Frustrating spins 1/2 on a 9-site fragment of the face-centred cubic lattice

All 9 sites have spin s = 1/2. H = Σ J Sᵢ·Sⱼ over 14 bonds:
J = 1 on 1–2, 1–7, 2–4, 2–5, 3–5, 4–6, 4–7, 4–8, 5–7, 5–9
J = x on 1–4, 1–5, 3–9, 6–8
As x rises from 0, bound the first point x* at which the ground state's total spin changes.

Bounds are rounded outwards (lower ones down, upper ones up), and the intercepts and slopes of the states' lines are rounded up. Percentages come from the printed bounds.

Write H = A + xB. For x ≤ 0, Lieb–Mattis applies to the sublattices {1,4,5} and {2,3,6,7,8,9}, of spins 3×1/2 = 3/2 and 6×1/2 = 3, so S = 3/2. Let E be the lowest energy with S = 3/2, and F that of the other 4 sectors. Certified diagonalization (<0.1 s) gives, at x = 0:
S | multiplets | energy ≥ | slope ⟨B⟩ ≤
1/2 | 42 | −3.570 | 0.867
3/2 | 48 | −3.798 | 0.908
5/2 | 27 | −2.676 | 0.640
7/2 | 8 | −0.501 | 0.901
9/2 | 1 | 2.499 | 1.001

Split B into solvable pieces, with S(…) summing spins:
  S₁·S(4,5) ≥ −(1/2)×(1 + 1) = −1
  S₃·S₉ ≥ −(1/2)×(1/2 + 1) = −0.75; likewise S₆·S₈
So B ≥ −1 − 2×0.75 = −2.5. By Weyl, F ≥ −3.57 − 2.5x while E's state at x = 0 gives E ≤ −3.797 + 0.908x, so x* ≥ 0.227/3.408 ≥ 0.0666.

E and F are concave, so they lie above their chords and below their states' lines ⟨A⟩ + x⟨B⟩. The spin holds while one of E's lines is under F's chords, and has changed once one of F's lines is under E's chords. A coarse scan first finds the spin changed at x = 1, so start there.
x = 1: E ≥ −2.958 with line −1.701 − 1.255x, and F ≥ −3.501 (S = 1/2) with line −0.999 − 2.499x.
  −3.797 + 0.908x minus F's chord is −0.227 at 0 and 0.612 at 1, so x* ≥ 1×0.227/0.839 ≥ 0.27.
  −0.999 − 2.499x minus E's chord is 2.799 at 0 and −0.54 at 1, so x* ≤ 1×2.799/3.339 ≤ 0.84.
x = 0.5: E ≥ −3.356 with line −3.782 + 0.855x, and F ≥ −3.29 (S = 1/2) with line −3.246 − 0.087x.
  [0, 0.5] is safe: at worst, at 0.5, −3.354 < −3.290.
  −3.782 + 0.855x minus F's chord is −0.0645 at 0.5 and 0.574 at 1, so x* ≥ 0.5 + 0.5×0.0645/0.6385 ≥ 0.550.
  −3.246 − 0.087x minus E's chord is 0.0665 at 0.5 and −0.375 at 1, so x* ≤ 0.5 + 0.5×0.0665/0.4415 ≤ 0.576.
x = 0.59: E ≥ −3.2791 with line −3.7748 + 0.8403x, and F ≥ −3.2983 (S = 1/2) with line −3.2405 − 0.0977x.
  −3.7748 + 0.8403x minus F's chord is −0.06465 at 0.5 and 0.019277 at 0.59, so x* ≥ 0.5 + 0.09×0.06465/0.083927 ≥ 0.5693.
  −3.2405 − 0.0977x minus E's chord is 0.06665 at 0.5 and −0.019043 at 0.59, so x* ≤ 0.5 + 0.09×0.06665/0.085693 ≤ 0.5700.

So 0.5693 ≤ x* ≤ 0.5700. The width is 0.12% of the lower end, and Weyl's bound reached 12% of that end. To first order in x, S = 5/2 would cross at (−2.676 + 3.798)/(0.908 − 0.64) ≈ 4.19. Classical spins start to cant near 0.500. Further diagonalization finds a ground state with S = 1/2 at x = 0.572, 1, 1.5, 2, 3, 5 and 10.